Concavity in a coupling for atoms coupled to cavities on a wheel with five spokes

The bonds ⟨ij⟩ are 1–2, 1–5, 1–6, 2–3, 2–6, 3–4, 3–6, 4–5, 4–6, 5–6. N bosonic excitations hop by −Σ t(bᵢ†bⱼ + bⱼ†bᵢ). On sites 1, 2, 3, 4 and 5 a two-level atom holds at most one, at energy δ, and elsewhere a cavity holds any number, at energy 0. Bound the lowest eigenvalue E(δ) over the whole range given, and at its midpoint the ground-state mean O of dH/dδ, which is the number of excited atoms.
  (a) N = 3; t = 1; −5 ≤ δ ≤ 1
  (b) N = 3; t = 3; −4 ≤ δ ≤ 2
  (c) N = 3; t = 3 on 1–2, 1–5, 2–3, 3–4, 4–5 and 1 elsewhere; −7 ≤ δ ≤ −5

Bounds are rounded outwards (lower ones down, upper ones up). Percentages come from the rounded numbers as printed.

(a) Use the symmetric wavefunction ψ of the N positions, labelled by the sites' occupations. A hop from a site with n bosons then carries a factor n. No off-diagonal element is positive, so by Perron–Frobenius some ground state is nonnegative and has every symmetry. Up to the site permutations (1 2 3 4 5) and (1 2)(3 5), the amplitudes (with their weights) are ψ₁ on 111000 (30), ψ₂ on 110100 (30), ψ₃ on 110001 (30), ψ₄ on 101001 (30), ψ₅ on 100002 (15), ψ₆ on 000003 (1). The weight w counts the configurations that share an amplitude, times N!/Π nᵢ!. H is symmetric for the squared norm Σ wψ², and ⟨H⟩ = Σ wψ(Hψ)/Σ wψ². On the amplitudes, H acts as
  (Hψ)₁ = 3δψ₁ − 2ψ₂ − 2ψ₃ − ψ₄
  (Hψ)₂ = −2ψ₁ + (−2 + 3δ)ψ₂ − ψ₃ − 2ψ₄
  (Hψ)₃ = −2ψ₁ − ψ₂ + 2δψ₃ − 2ψ₄ − 2ψ₅
  (Hψ)₄ = −ψ₁ − 2ψ₂ − 2ψ₃ + (−2 + 2δ)ψ₄ − 2ψ₅
  (Hψ)₅ = −4ψ₃ − 4ψ₄ + (−2 + δ)ψ₅ − ψ₆
  (Hψ)₆ = −15ψ₅

For any positive ψ, the lowest level is a weighted average of the entry-by-entry ratios Hψ/ψ, as the overlap of ψ with that nonnegative ground state shows. So the least ratio is a lower bound (Barta). Barta's bound at the two ends:
  at δ = −5, ψ = (42, 60, 25, 32, 19, 15) gives Hψ = (−832, −1193, −496, −634, −376, −285) and E ≥ −1193/60 ≥ −19.89
  at δ = 1, ψ = (4, 5, 9, 11, 22, 48) gives Hψ = (−27, −34, −61, −76, −150, −330) and E ≥ −76/11 ≥ −6.91
A minimum of linear functions is concave, so in between E lies above the chord through these bounds: E ≥ −9.075 + 2.163δ, with its left end kept and its slope rounded down.

The trial state (7, 10, 8, 10, 10, 12) gives
  E ≤ [−9660 − 18600 − 15360 − 24900 − 15600 − 1800 + (4410 + 9000 + 3840 + 6000 + 1500)δ]/(1470 + 3000 + 1920 + 3000 + 1500 + 144) = (−85920 + 24750δ)/11034,
so −13.401 ≤ E(−2) ≤ −12.27. The midpoint's ground state is a trial state at both ends, so E(midpoint ± s) ≤ E(midpoint) ± sO. Thus (−6.91 + 12.27)/3 ≤ O ≤ (−12.27 + 19.89)/3, or 1.786 ≤ O ≤ 2.540. Numerically (uncertified) E(−2) ≈ −12.276 and O ≈ 2.242, so the range is 34% of |O|.

(b) Now
  (Hψ)₁ = 3δψ₁ − 6ψ₂ − 6ψ₃ − 3ψ₄
  (Hψ)₂ = −6ψ₁ + (−6 + 3δ)ψ₂ − 3ψ₃ − 6ψ₄
  (Hψ)₃ = −6ψ₁ − 3ψ₂ + 2δψ₃ − 6ψ₄ − 6ψ₅
  (Hψ)₄ = −3ψ₁ − 6ψ₂ − 6ψ₃ + (−6 + 2δ)ψ₄ − 6ψ₅
  (Hψ)₅ = −12ψ₃ − 12ψ₄ + (−6 + δ)ψ₅ − 3ψ₆
  (Hψ)₆ = −45ψ₅

Barta's bound at the two ends:
  at δ = −4, ψ = (23, 31, 29, 37, 43, 60) gives Hψ = (−747, −1005, −943, −1205, −1402, −1935) and E ≥ −1402/43 ≥ −32.61
  at δ = 2, ψ = (6, 8, 12, 15, 27, 55) gives Hψ = (−129, −162, −264, −330, −597, −1215) and E ≥ −199/9 ≥ −22.12
The chord gives E ≥ −25.618 + 1.748δ, with its left end kept and its slope rounded down.

The trial state (3, 4, 5, 6, 9, 15) gives
  E ≤ [−6480 − 11160 − 18000 − 27540 − 31185 − 6075 + (810 + 1440 + 1500 + 2160 + 1215)δ]/(270 + 480 + 750 + 1080 + 1215 + 225) = (−100440 + 7125δ)/4020,
so −27.366 ≤ E(−1) ≤ −26.75. The ends then give (−22.12 + 26.75)/3 ≤ O ≤ (−26.75 + 32.61)/3, or 1.543 ≤ O ≤ 1.954. Numerically E(−1) ≈ −26.768 and O ≈ 1.766, so the range is 23% of |O|.

(c) Now
  (Hψ)₁ = 3δψ₁ − 6ψ₂ − 2ψ₃ − ψ₄
  (Hψ)₂ = −6ψ₁ + (−6 + 3δ)ψ₂ − ψ₃ − 2ψ₄
  (Hψ)₃ = −2ψ₁ − ψ₂ + 2δψ₃ − 6ψ₄ − 2ψ₅
  (Hψ)₄ = −ψ₁ − 2ψ₂ − 6ψ₃ + (−6 + 2δ)ψ₄ − 2ψ₅
  (Hψ)₅ = −4ψ₃ − 4ψ₄ + (−6 + δ)ψ₅ − ψ₆
  (Hψ)₆ = −15ψ₅

Barta's bound at the two ends:
  at δ = −7, ψ = (16, 25, 7, 10, 4, 2) gives Hψ = (−510, −798, −223, −316, −122, −60) and E ≥ −31.92
  at δ = −5, ψ = (38, 59, 22, 31, 15, 9) gives Hψ = (−999, −1551, −571, −814, −386, −225) and E ≥ −999/38 ≥ −26.29
The chord gives E ≥ −12.215 + 2.815δ.

The trial state (10, 15, 5, 7, 3, 1) gives
  E ≤ [−32100 − 76050 − 12450 − 24780 − 3015 − 45 + (9000 + 20250 + 1500 + 2940 + 135)δ]/(3000 + 6750 + 750 + 1470 + 135 + 1) = (−148440 + 33825δ)/12106,
so −29.105 ≤ E(−6) ≤ −29.02. The ends then give (−26.29 + 29.02) ≤ O ≤ (−29.02 + 31.92), or 2.730 ≤ O ≤ 2.900. Numerically E(−6) ≈ −29.034 and O ≈ 2.811, so the range is 6.0% of |O|.